Classical Heisenberg spins on the ruby lattice, with J₁, J₂, J₃ and J₄

The infinite ruby lattice has sites (−1,−1), (2,−1), (1,1), (3,1), (−1,2), (1,3), repeated with periods (5,0) and (0,5), with metric R² = x² + xy + y². Each site has a classical unit vector S in three dimensions, and H = Σ J Sᵢ·Sⱼ, counting each pair once, with couplings labelled by symmetry class.

class | R² | example | pairs per site
1 | 3 | (2,−1) to (1,1) | 1
2 | 4 | (1,1) to (3,1) | 1
3 | 7 | (4,−1) to (1,1) | 1
4 | 9 | (−2,1) to (1,1) | 1

Bound the ground-state energy per site, E₀, for (J₁, J₂, J₃, J₄) = (−20, −4, −10, 11), (−12, 3, 6, 4), (4, 1, −2, −1) and (−6, 5, 4, −5).

Decimal bounds are rounded outwards (lower ones down, upper ones up). The field that saturates the spins is rounded up, and gaps come from the printed bounds.

The Luttinger–Tisza method relaxes |S| = 1 on every site to ⟨|S|²⟩ = 1 on average. The energy is then a quadratic form in Fourier modes, so E₀ ≥ min λ(k), where λ is the lowest eigenvalue of Λ = ½ Σ J e^(ik·r), summed over the separations r from one sublattice to another. Here k·r = ux + vy, and the sublattices are those of (1,1), (1,3), (3,1), (2,−1), (−1,2) and (−1,−1). The nonzero upper entries are
Λ₁₂ = Λ₅₆ = (1/2)J₂ e^(2iv) + (1/2)J₄ e^(−3iv)
Λ₁₃ = Λ₄₆ = (1/2)J₂ e^(2iu) + (1/2)J₄ e^(−3iu)
Λ₁₄ = Λ₃₆ = (1/2)J₁ e^(i(u−2v))
Λ₁₅ = Λ₂₆ = (1/2)J₁ e^(i(−2u+v))
Λ₁₆ = (1/2)J₃(e^(i(3u−2v)) + e^(i(−2u+3v)))
Λ₂₃ = Λ₄₅ = (1/2)J₂ e^(i(2u−2v)) + (1/2)J₄ e^(i(−3u+3v))
Λ₂₄ = Λ₃₅ = (1/2)J₁ e^(i(u+v))
Λ₂₅ = (1/2)J₃(e^(i(3u−v)) + e^(i(−2u−v)))
Λ₃₄ = (1/2)J₃(e^(i(−u+3v)) + e^(i(−u−2v)))

Symmetric points of the zone, with some exact eigenvalues, are:
k₁ = (0°, 0°): (J₁ − J₂ − 2J₃ − J₄)/2 (×2), (2J₃ − J₁ − J₂ − J₄)/2 (×2), J₂ + J₄ − J₁ − J₃, J₁ + J₂ + J₃ + J₄
k₂ = (36°, 0°): (−J₁ − J₂ − J₄)/2, (J₁ − J₂ − J₄)/2, and four more
k₃ = (−24°, 24°): (J₃ + 2J₄ − 2J₁ − J₂)/2, (2J₁ − J₂ − J₃ + 2J₄)/2, and four more

For (−20, −4, −10, 11), in terms of each class's mean C = ⟨Sᵢ·Sⱼ⟩, the energy per site is E = −20C₁ − 4C₂ − 10C₃ + 11C₄ ≥ −45. A squared sum of the spins a, b, c, … of a cluster is never negative, and averaging it over the cluster's symmetry images constrains these means. Brackets give the classes of its pairs. Elaborate squares can do better than simple ones, but are listed only where they match the best bound from λ.
On the triangle a (−2,1), b (1,1), c (−1,2) [ac, bc in class 1; ab in 4], L₁ = ⟨|a + b − c|²⟩ = 3 − 4C₁ + 2C₄ ≥ 0.
On the sites of L₁, ⟨|2c − a − b|²⟩ = 6 − 8C₁ + 2C₄, so L₂ = 3 − 4C₁ + C₄ ≥ 0.
On the rectangle a (2,−1), b (4,−1), c (1,1), d (3,1) [ac, bd in 1; ab, cd in 2; ad, bc in 3], ⟨|a − b + c − d|²⟩ = 4 + 4C₁ − 4C₂ − 4C₃, so L₃ = 1 + C₁ − C₂ − C₃ ≥ 0. So E + 28 = 5L₁ + L₂ + 4L₃ + 6(1 − C₃) ≥ 0.
In floating point, λ = −23, −25.6464, −21.7971 at the symmetric points. The least found is −25.6464, at k₂. A grid of N steps along each reciprocal period misses at most B(2π/N)²/8, where B sums bounds on Λ's second derivatives in those phases. With B = 69/5, the grids N = 8, 64, 8192 (refined only where needed, in interval arithmetic) each have the least λ = −25.646396, and so prove E₀ ≥ −26.8, −25.664, −25.6464, in 0.3 s.
Coplanar spins at azimuth k·r + φ on the site at r (one φ for each sublattice), with k = (0°, −10.5°), φ = (0°, 21°, 0°, 14.6°, −6.4°, 14.6°), all at polar angle 90° (as whenever none is given), have C = (0.908909, 1, 0.908909, 0.739174) and E ≤ −23.1363. Coplanar spins with k = (36°, 0°), φ = (180°, 180°, 108°, 144°, 72°, 72°) and polar angles (158.6°, 158.6°, 133.4°, 133.4°, 158.6°, 158.6°) have C = (0.847795, 0.936551, 0.911243, 0.583071) and E ≤ −23.4007. Noncoplanar spins, optimized in the 24-site cell with periods (10,0), (0,10) (directions not listed), have C = (0.49599, 0.78154, 0.71445, −0.49599) and E ≤ −25.6463. So −25.6464 ≤ E₀ ≤ −25.6463. Relative to the size of the upper bound, the gaps were 75% (bonds), 9.2% (squares) and 0.00039% (Luttinger–Tisza, all from the grid and rounding). The lower bound used only ⟨|S|²⟩ = 1, so it holds for every mode. The uniform mode has eigenvalue −23, so at magnetization M, E ≥ −25.6464 + 2.6464M², and a field h ≥ 5.30, which adds −hM, saturates the spins.

For (−12, 3, 6, 4), E = −12C₁ + 3C₂ + 6C₃ + 4C₄ ≥ −25.
On (1,1), (3,1), (1,3) [all pairs in class 2], ⟨|a + b + c|²⟩ = 3 + 6C₂, so L₄ = 1 + 2C₂ ≥ 0.
On the sites of L₃, ⟨|b + c − a − d|²⟩ = 4 − 4C₁ − 4C₂ + 4C₃, so L₅ = 1 − C₁ − C₂ + C₃ ≥ 0. So E + 31/2 = 2L₁ + (7/2)L₄ + 4L₅ + 2(1 + C₃) ≥ 0.
Here λ = −31/2, −12.2226, −25/2 at the symmetric points. The least found is −31/2, at k₁.
Coplanar spins with k = (0°, 0°), φ = (0°, −120°, 120°, −60°, 60°, 180°) have C = (1/2, −1/2, −1, −1/2) and E = −31/2. So E₀ = −31/2. The gaps were 61% (bonds) and 0 (squares).

For (4, 1, −2, −1), E = 4C₁ + C₂ − 2C₃ − C₄ ≥ −8. Better, E + 13/2 = 2L₃ + (3/2)L₄ + 2(1 + C₁) + (1 − C₄) ≥ 0.
Here λ = −4, −6.2426, −13/2 at the symmetric points. The least found is −13/2, at k₃.
Coplanar spins with k = (48°, 24°), φ = (0°, 72°, 144°, 180°, −108°, −36°) have C = (−1, −1/2, 1/2, 1) and E = −13/2. So E₀ = −13/2. The gaps were 23% (bonds) and 0 (squares).

For (−6, 5, 4, −5), E = −6C₁ + 5C₂ + 4C₃ − 5C₄ ≥ −20. Better, E + 31/2 = (9/2)L₄ + 4L₅ + 2(1 − C₁) + 5(1 − C₄) ≥ 0.
Here λ = −7, −14.8248, −31/2 at the symmetric points. The least found is −31/2, at k₃.
Coplanar spins with k = (24°, −24°), φ = (0°, −72°, 72°, −72°, 72°, 0°) have C = (1, −1/2, −1/2, 1) and E = −31/2. So E₀ = −31/2. The gaps were 29% (bonds) and 0 (squares).